Weighted Anderson clusters for the spin-(½, 3/2, ½) Heisenberg branched chain

Each cell n ∈ ℤ has spins aₙ, bₙ and cₙ of lengths ½, 3/2 and ½ (ħ = 1), and

H = Σₙ [aₙ·cₙ + cₙ·aₙ₊₁ − 0.5 aₙ·bₙ].

Bound the ground-state energy per cell, e, by sharing each coupling among its copies in a finite cluster, equally and then optimally.

Gaps and percentage ranges come from the printed, rounded bounds, and the ranges are rounded outwards (lower ends down, upper ends up).

If the translates of K add up to H, then e is at least K's lowest level. All bounds are verified and rounded outwards. On the consecutive sites c₁, a₂, b₂, c₂ (written c₁…c₂), equal shares give

K = a₂·c₂ + c₁·a₂ − (1/2) a₂·b₂.

For total spin 1, with c₁ + a₂ and c₁ + a₂ + b₂ of lengths (1, ½), (0, 3/2) or (1, 3/2), the matrix is [[19/24, −√3/6, −√5/6], [−√3/6, −3/4, −5√15/24], [−√5/6, −5√15/24, 1/3]]. The sectors of K begin at 1.125 for total spin 0 (1 multiplet), −(1 + 2√21)/8 ≈ −1.271 for 1 (3), −1.026 for 2 (3) and 0.125 for 3 (1). So e ≥ −1.271.

On c₁…a₃, equal shares give

K = a₂·c₂ + (1/2) (c₁·a₂ + c₂·a₃) − (1/2) a₂·b₂.

The sectors of K begin at −0.967 for total spin ½ (4 multiplets), −1.220 for 3/2 (6), −0.979 for 5/2 (4) and 0.125 for 7/2 (1). So e ≥ −1.220.

The lowest multiplet has ⟨c₁·a₂⟩ = −0.43 and ⟨c₂·a₃⟩ = −0.49. To first order, moving part of a positive coupling to a copy with a higher mean raises the level. Optimizing and rounding gives

K = a₂·c₂ + 0.6 c₁·a₂ + 0.4 c₂·a₃ − 0.5 a₂·b₂.

The sectors of K begin at −1.019 for total spin ½, −1.2152 for 3/2, −0.948 for 5/2 and 0.125 for 7/2. So e ≥ −1.216. This cluster's −1.215 in the table below uses the shares before rounding.

Matrix-product states of bond dimension χ give e ≤ −1.125 (χ = 2), −1.139 (χ = 4) and −1.140 (χ = 8 to 48). For 10 of the 20 clusters tried, picked by their results, the table has the lower bound with equal shares, that level's total spin, and the bound with optimized shares. A gap is the distance to −1.140 as a fraction of |e| ≈ 1.140.

cluster | spins | states | equal shares | total spin | gap | optimized | gap | time
c₁…c₂ | 4 | 32 | −1.271 | 1 | 11% | −1.271 | 11% | 0.01 s
c₁…a₃ | 5 | 64 | −1.220 | 3/2 | 7.0% | −1.215 | 6.6% | 0.01 s
a₁…c₂ | 6 | 256 | −1.226 | 3 | 7.5% | −1.214 | 6.5% | 0.04 s
a₁…a₃ | 7 | 512 | −1.238 | 7/2 | 8.6% | −1.180 | 3.5% | 0.07 s
c₁…c₃ | 7 | 512 | −1.208 | 5/2 | 6.0% | −1.187 | 4.1% | 0.03 s
b₁…b₃ | 7 | 1024 | −1.226 | degenerate | 7.5% | −1.214 | 6.5% | 0.05 s
c₁…a₄ | 8 | 1024 | −1.194 | 3 | 4.7% | −1.169 | 2.5% | 0.1 s
a₁…c₃ | 9 | 4096 | −1.194 | 9/2 | 4.7% | −1.169 | 2.5% | 0.2 s
a₁…a₄ | 10 | 8192 | −1.208 | 5 | 6.0% | −1.159 | 1.7% | 0.6 s
c₁…a₅ | 11 | 16384 | −1.183 | 9/2 | 3.8% | −1.156 | 1.4% | 1 s

So −1.156 ≤ e ≤ −1.140. The lower bound comes from the row c₁…a₅, whose shares are listed below. Optimized, a₁…a₃ already beats the −1.183 of eleven spins with equal shares. The cluster b₁…b₃, which cuts a₁·c₁, a₁·b₁ on the left and a₃·c₃ on the right, leaves an optimized gap of 0.074, which is 1.9 times the 0.040 of a₁…a₃, which cuts c₀·a₁ on the left and a₃·c₃, a₃·b₃ on the right. On c₁…a₄ optimizing gains 0.025. With the rest kept equal, reweighting aₙ·cₙ and cₙ·aₙ₊₁ alone recovers 93% of the unrounded gain; aₙ·bₙ alone, under 0.1% (separate gains need not add up).

On c₁…a₅, the rounded shares below, listed from left to right, prove e ≥ −1.156. At the optimum, some state of the lowest level gives all copies of a term one mean. The means are uncertified.

term | copies' means at equal shares | new shares | common mean at the optimum | trial state
aₙ·cₙ | −0.45, −0.48, −0.37 | 0.21, 0.49, 0.3 | −0.425 | −0.414
cₙ·aₙ₊₁ | −0.46, −0.34, −0.36, −0.58 | 0.08, 0.4, 0.43, 0.09 | −0.417 | −0.414
aₙ·bₙ | 0.63, 0.63, 0.64 | −0.06, −0.24, −0.2 | 0.625 | 0.624

The classical energy is −0.875, so fluctuations deepen it by 30.2 to 32.2%. Linear spin-wave theory gives −1.1052, above [−1.156, −1.140].

With coupling J on aₙ·bₙ, the cluster c₁…a₃ has these rounded best shares. The upper bounds use χ ≤ 16.

J | equal-share bound | shares of cₙ·aₙ₊₁ | e ≥ | e ≤
−0.25 | −1.077 | 0.6, 0.4 | −1.074 | −0.993
−0.75 | −1.383 | 0.65, 0.35 | −1.377 | −1.301
−1 | −1.555 | 0.7, 0.3 | −1.548 | −1.471
−1.5 | −1.911 | 2/3, 1/3 | −1.901 | −1.822